Can one electron bind six equal nuclei as an even chain of six? Bounding the critical charge with a few certificates

An electron moves around these fixed nuclei, whose positions in bohr are R times these (x, y, z):
  1: charge 1 at (0, 0, −2.5)
  2: charge 1 at (0, 0, −1.5)
  3: charge 1 at (0, 0, −0.5)
  4: charge 1 at (0, 0, 0.5)
  5: charge 1 at (0, 0, 1.5)
  6: charge 1 at (0, 0, 2.5)
E(R) is the ground-state energy. In atomic units, without the constant repulsion between the nuclei, H = −∇²/2 + V, where V is the sum over the nuclei of −(charge)/(distance from the nucleus). Write Δ for ∇².

The nuclei repel with an energy C/R, where C, the sum of their inverse distances at R = 1, is just over 8.7. If every nucleus has charge Z ≤ 2 instead, and all distances are divided by Z, the total energy is Z²(E(R) + ZC/R). An atom and bare nuclei far apart have −Z²/2. So the shape is bound only if
  ZC < −R(E(R) + 1/2).
Variational calculations with many Gaussians find the right side largest near R = 2.7, where E ≈ −1.8176 makes it 3.558 (computed). So the condition can be met up to about Z = 0.409. The task is to prove, without a basis set, that the right side is at most K = 3.67 for every R up to 10.

A few values of R are enough. With lengths in units of R, R²H is the kinetic energy plus R times a fixed potential, so R²E(R) is a minimum of linear functions of R. It is therefore concave, and lies above its chords. It is 0 at R = 0. The claim is that it lies above the parabola −R²/2 − KR. If a proved bound E ≥ e puts it above by a margin
  m = R²(1/2 + e) + KR,
call √(2m) that point's radius. The chord between two points R₁ < R₂ stays above the parabola if R₂ − R₁ is at most the sum of their radii, since the tangent from each point touches the parabola one radius away. So it is enough to cover the range from 0 to 10 with intervals of these radii, the last of them centred at 10 or beyond.

The local energy of φ = exp(−S) is
  W = Hφ/φ = V + ΔS/2 − |∇S|²/2.
For any state ψ, integration by parts gives ⟨ψ|H − W|ψ⟩ = ∫|∇ψ − ψ∇φ/φ|²/2 ≥ 0, so E ≥ inf W (Barta's inequality). Here S must be finite inside the region. It may have cusps, but no kink across a surface, which would add a delta function to W. “Proved” means that W ≥ the bound was verified for all configurations by interval arithmetic on boxes, with 1/r as a coordinate far away, and with each pole bounded through its coefficient. Proved bounds on E, and their radii, are rounded down.

Terms that are alike share a coefficient, and are written as sums:
  Σ is over all the nuclei
  Σ_A is over nuclei 1 and 6
  Σ_B is over nuclei 2 and 5
  Σ_C is over nuclei 3 and 4
  Σ_L is over the pairs (2, 3) and (5, 4), 1.0R apart
Inside a sum, a is the electron's distance from the first nucleus and b from the second. So |∇a| = 1 and Δa = 2/a, and c = ∇a·∇b is the cosine of the angle between the directions to the two nuclei. Also r² = x² + y² + z².

Each new term in S comes from a scan of simple ones, with constants sized from the charges and the variational calculation at that R. Every candidate in turn is added, with all the coefficients roughly optimized, and one is picked by how much of the gap to the computed E it closes, with a penalty for its length. The other candidates shown are sampled afterwards, favouring those that gain, but leaving out any that beat it or nearly tie.

Round 1. Try R = 0.8. There E ≈ −4.35 (computed), which would allow a radius of 0.97. With only the terms Σ_A(a), Σ_B(a) and Σ_C(a), S loses too much of the margin. Try about 60 candidates for another term, including these:
  term | best bound | radius
  ln(Σ(1/(2 + a))) | −4.64 | 0.76
  ln(Σ_A(exp(−a)) + Σ_B(exp(−a)) + 1.5 Σ_C(exp(−a))) | −4.41 | 0.93
Keep ln(Σ_A(exp(−a)) + Σ_B(exp(−a)) + 1.5 Σ_C(exp(−a))).
With S = 0.07 Σ_A(a) + 0.2 Σ_B(a) − 0.01 Σ_C(a) − 2.1 ln(Σ_A(exp(−a)) + Σ_B(exp(−a)) + 1.5 Σ_C(exp(−a))), E ≥ −4.43 is proved.
So m = 0.8²(1/2 − 4.43) + 3.67×0.8 ≈ 0.421, and the radius is at least 0.91, which reaches from 0 to 1.71. The intervals now reach R = 1.71.

Round 2. Step beyond the intervals by about the last radius, and try R = 2.5. There E ≈ −1.922 (computed), which would allow a radius of 0.76. The terms so far give at best −1.966 (computed), which loses too much of the margin. Try about 180 candidates for another term, including these:
  term | best bound | radius
  ln(Σ(exp(−1.2a))) | −1.950 | 0.47
  ln(2 Σ_A(exp(−1.2a)) + Σ_B(exp(−1.2a)) + Σ_C(exp(−1.2a))) | −1.941 | 0.58
  Σ_L(ab/(3 + a + b)) | −1.962 | 0.27
  Σ_L(ab/(1 + a + b)) | −1.963 | 0.25
Keep ln(2 Σ_A(exp(−1.2a)) + Σ_B(exp(−1.2a)) + Σ_C(exp(−1.2a))).
With S = 0.15 Σ_A(a) + 0.1 Σ_B(a) + 0.03 Σ_C(a) − 1.7 ln(Σ_A(exp(−a)) + Σ_B(exp(−a)) + 1.5 Σ_C(exp(−a))) + 0.46 ln(2 Σ_A(exp(−1.2a)) + Σ_B(exp(−1.2a)) + Σ_C(exp(−1.2a))), E ≥ −1.943 is proved.
So m = 2.5²(1/2 − 1.943) + 3.67×2.5 ≈ 0.156, and the radius is at least 0.55, which reaches from 1.95 to 3.05. That leaves a hole between 1.71 and 1.95.

Round 3. Try R = 1.8, inside the hole. There E ≈ −2.445 (computed), which would allow a radius of 0.78.
With S = 0.17 Σ_A(a) + 0.12 Σ_B(a) + 0.02 Σ_C(a) − 1.7 ln(Σ_A(exp(−a)) + Σ_B(exp(−a)) + 1.5 Σ_C(exp(−a))) + 0.3 ln(2 Σ_A(exp(−1.2a)) + Σ_B(exp(−1.2a)) + Σ_C(exp(−1.2a))), E ≥ −2.479 is proved.
So m = 1.8²(1/2 − 2.479) + 3.67×1.8 ≈ 0.194, and the radius is at least 0.62, which reaches from 1.18 to 2.42. The intervals now reach R = 3.05.

Round 4. Step beyond the intervals by about the last radius, and try R = 3.6. There E ≈ −1.479 (computed), which would allow a radius of 1.0. The terms so far give at best −1.5061 (computed), which loses too much of the margin. Try about 150 candidates for another term, including these:
  term | best bound | radius
  ln(Σ_A(exp(−2a)) + Σ_B(exp(−2a)) + 2 Σ_C(exp(−2a))) | −1.4986 | 0.74
  ln(Σ(exp(−0.8a))) | −1.4927 | 0.83
  ln(Σ_A(exp(−0.5a)) + Σ_B(exp(−0.5a)) + 2 Σ_C(exp(−0.5a))) | −1.4916 | 0.85
Keep ln(Σ_A(exp(−0.5a)) + Σ_B(exp(−0.5a)) + 2 Σ_C(exp(−0.5a))).
With S = 0.1 Σ_A(a) + 0.09 Σ_B(a) + 0.01 Σ_C(a) − 1.4 ln(Σ_A(exp(−a)) + Σ_B(exp(−a)) + 1.5 Σ_C(exp(−a))) + 0.43 ln(2 Σ_A(exp(−1.2a)) + Σ_B(exp(−1.2a)) + Σ_C(exp(−1.2a))) − 0.4 ln(Σ_A(exp(−0.5a)) + Σ_B(exp(−0.5a)) + 2 Σ_C(exp(−0.5a))), E ≥ −1.494 is proved.
So m = 3.6²(1/2 − 1.494) + 3.67×3.6 ≈ 0.330, and the radius is at least 0.81, which reaches from 2.79 to 4.41. The intervals now reach R = 4.41.

Round 5. Step beyond the intervals by about the last radius, and try R = 5. There E ≈ −1.188 (computed), which would allow a radius of 1.5.
With S = 0.07 Σ_A(a) + 0.05 Σ_B(a) + 0.006 Σ_C(a) − 1.22 ln(Σ_A(exp(−a)) + Σ_B(exp(−a)) + 1.5 Σ_C(exp(−a))) + 0.4 ln(2 Σ_A(exp(−1.2a)) + Σ_B(exp(−1.2a)) + Σ_C(exp(−1.2a))) − 0.6 ln(Σ_A(exp(−0.5a)) + Σ_B(exp(−0.5a)) + 2 Σ_C(exp(−0.5a))), E ≥ −1.2 is proved.
So m = 5²(1/2 − 1.2) + 3.67×5 ≈ 0.850, and the radius is at least 1.3, which reaches from 3.7 to 6.3. The intervals now reach R = 6.3.

Round 6. Step beyond the intervals by about the last radius, and try R = 7.4. There E ≈ −0.953 (computed), which would allow a radius of 2.2.
With S = 0.04 Σ_A(a) + 0.02 Σ_B(a) − 0.952 ln(Σ_A(exp(−a)) + Σ_B(exp(−a)) + 1.5 Σ_C(exp(−a))) + 0.2 ln(2 Σ_A(exp(−1.2a)) + Σ_B(exp(−1.2a)) + Σ_C(exp(−1.2a))) − 0.6 ln(Σ_A(exp(−0.5a)) + Σ_B(exp(−0.5a)) + 2 Σ_C(exp(−0.5a))), E ≥ −0.958 is proved.
So m = 7.4²(1/2 − 0.958) + 3.67×7.4 ≈ 2.08, and the radius is at least 2.03, which reaches from 5.37 to 9.43. The intervals now reach R = 9.43.

Round 7. The end of the range needs a certificate of its own, so try R = 10. There E ≈ −0.834 (computed), which would allow a radius of 2.6.
With S = 0.01 Σ_A(a) + 0.02 Σ_B(a) − 0.546 ln(Σ_A(exp(−a)) + Σ_B(exp(−a)) + 1.5 Σ_C(exp(−a))) − 0.09 ln(2 Σ_A(exp(−1.2a)) + Σ_B(exp(−1.2a)) + Σ_C(exp(−1.2a))) − 0.7 ln(Σ_A(exp(−0.5a)) + Σ_B(exp(−0.5a)) + 2 Σ_C(exp(−0.5a))), E ≥ −0.836 is proved.
So m = 10²(1/2 − 0.836) + 3.67×10 ≈ 3.10, and the radius is at least 2.48, which reaches from 7.52 to 12.48. The intervals now reach R = 12.48.

These 7 certificates prove E(R) ≥ −1/2 − 3.67/R for all R ≤ 10. So at none of those sizes can one electron bind this shape if 0.422 ≤ Z ≤ 2, where the lower end is just over K/C. In particular, H₆⁵⁺ is not bound in this shape at any of these sizes.